Quantum bond vibrations in a C₁₈H₁₂ skeleton with one five-membered ring, one six-membered ring and two seven-membered rings

In a Su–Schrieffer–Heeger model without Coulomb terms, 18 π electrons in all, each of spin ½, move on 18 carbon atoms, bonded along 1–2–3–4–5–6–7–8–9–10–1, 2–18–17–16–4, 3–7, 5–15–14–13–12–11–6. The one-electron matrix h has −t on each of the 21 bonds, and each t is the coordinate of its own untruncated oscillator, with the potential (t − 1)²/κ and the quantum ω. In units of an unstrained bond's hopping, κ = 0.6 and ω = 0.1. Enclose the ground energy E, counted from the free oscillators' zero-point energy.

Bounds are rounded outwards (lower ones down, upper ones up), and both terms of a bond's energy are rounded so as to lower it. The tables' gaps come from the printed numbers.

At t = 1, det(x + h) = (x − 1)(x¹⁷ + x¹⁶ − 20x¹⁵ − 20x¹⁴ + 160x¹³ + 158x¹² − 661x¹¹ − 643x¹⁰ + 1507x⁹ + 1459x⁸ − 1851x⁷ − 1845x⁶ + 1056x⁵ + 1200x⁴ − 124x³ − 308x² − 61x + 1). The occupied Hückel levels are −2.556, −2.008, −1.764, −1.605, −1.342, −1.152, −1.000, −0.822, −0.015, which before rounding give −24.525. A Lewis structure that doubles 1–10, 2–18, 3–4, 5–15, 6–7, 8–9, 11–12, 13–14, 16–17, at t = 1.6, gives E ≤ −9·2.6 = −23.4.

At any geometry the electrons' energy is at least −tr|X|, with X = h − μ, and tr|X| ≤ tr(A + XA⁻¹X)/2 for every matrix A > 0. That is quadratic in the t's, so H lies above a set of softened harmonic oscillators. For μ = 0 and a diagonal A, each atom adds −A/2. A bond gains −ct², with c the mean of 1/A on its two atoms, and its ground energy is −c/(1 − κc) + (ω/2)(√(1 − κc) − 1).
A = 2.1, as in McClelland's bound, gives E ≥ −18·1.05 − 21(0.6667 + 0.0078) = −33.0645. Better, take A = 2 on the twelve atoms with two bonds and 2.4 on the six atoms with three bonds:
nine bonds of type 2–2: c = 1/2, 1 − κc = 7/10, energy −0.7143 − 0.0082
six bonds of type 2–3: c = 11/24, 1 − κc = 29/40, energy −0.6322 − 0.0075
six bonds of type 3–3: c = 5/12, 1 − κc = 3/4, energy −0.5556 − 0.0067
So E ≥ −(12·2 + 6·2.4)/2 − 9·0.7225 − 6·0.6397 − 6·0.5623 = −32.9145.

From above, relaxing the bonds to t = 1 + κp, with p the bond order, moves the levels to −3.38, −2.72, −2.42, −2.18, −1.86, −1.58, −1.34, −1.11, −0.15, at an elastic cost of 4.498. From the unrounded levels, that determinant gives E ≤ −28.980, and mixing in states with one phonon and one electron–hole pair gives E ≤ −29.047 (20 ms). The unrounded levels' HOMO–LUMO gap goes from 0.408 to 0.726. The tables give upper minus lower bound relative to the upper bound's gain over Hückel, here 4.522. The choice A = |X|, with μ at the Fermi level, makes the inequality exact at one geometry. At the relaxed one its diagonal is 1.72, 2.10, 2.04, 2.10, 2.02, 2.03, 2.01, 1.75, 1.77, 1.80, 1.72, 1.79, 1.74, 1.78, 1.72, 1.77, 1.86, 1.76. The first two rows are worked above, and each later bound is a separate certificate with a full matrix A.
A | E ≥ | gap
a number | −33.0645 | 89%
by number of bonds | −32.9145 | 86%
|X| with every t ≈ 1.35 | no bound: the oscillators are unstable | undefined
|X| at the relaxed geometry | −29.308 | 5.8%
optimized (20 ms) | −29.291 | 5.4%

At the relaxed geometry the comparison potential touches the true one and is convex, so for classical nuclei that geometry is the global minimum (to 10⁻⁶ in energy). The optimized A leaves frequencies of 0.52 to 0.86 times ω. Against the determinant it loses 0.311, 3.8% of that in the potential's minimum and 96.2% in zero-point energy, while the phonon admixture gains 0.067. Uncertified:
bonds | Hückel p | relaxed t | mean t in the lower bound
1–2 | 0.44 | 1.23 | 1.24
1–10 | 0.78 | 1.50 | 1.48
2–3 | 0.53 | 1.32 | 1.32
2–18 | 0.63 | 1.40 | 1.38
3–4 | 0.55 | 1.34 | 1.33
3–7 | 0.46 | 1.27 | 1.27
4–5 | 0.49 | 1.28 | 1.28
4–16 | 0.54 | 1.33 | 1.33
5–6 | 0.40 | 1.22 | 1.24
5–15 | 0.64 | 1.41 | 1.39
6–7 | 0.57 | 1.37 | 1.35
6–11 | 0.57 | 1.32 | 1.32
7–8 | 0.50 | 1.26 | 1.28
8–9 | 0.75 | 1.49 | 1.46
9–10 | 0.51 | 1.26 | 1.28
11–12 | 0.68 | 1.43 | 1.42
12–13 | 0.61 | 1.34 | 1.35
13–14 | 0.67 | 1.43 | 1.41
14–15 | 0.61 | 1.34 | 1.36
16–17 | 0.71 | 1.43 | 1.42
17–18 | 0.61 | 1.36 | 1.37

one change | range of relaxed t | E ≥, relaxed A | E ≥, optimized A | E ≤ | gap
ω = 0.03 | as above | −29.079 | −29.077 | −29.001 | 1.7%
ω = 0.3 | as above | −29.960 | −29.854 | −29.157 | 15%
ω = 0.5 | as above | −30.613 | −30.367 | −29.249 | 24%
ω = 1 | as above | −32.245 | −31.526 | −29.429 | 43%
κ = 0.1 | 1.04 to 1.08 | −25.329 | −25.328 | −25.277 | 6.8%
κ = 0.2 | 1.08 to 1.16 | −26.129 | −26.126 | −26.029 | 6.4%
κ = 0.3 | 1.12 to 1.24 | −26.927 | −26.920 | −26.782 | 6.1%
κ = 1.2 | 1.39 to 2.06 | unstable | −34.036 | −33.630 | 4.5%
κ = 1.5 | 1.46 to 2.35 | unstable | −36.432 | −35.963 | 4.1%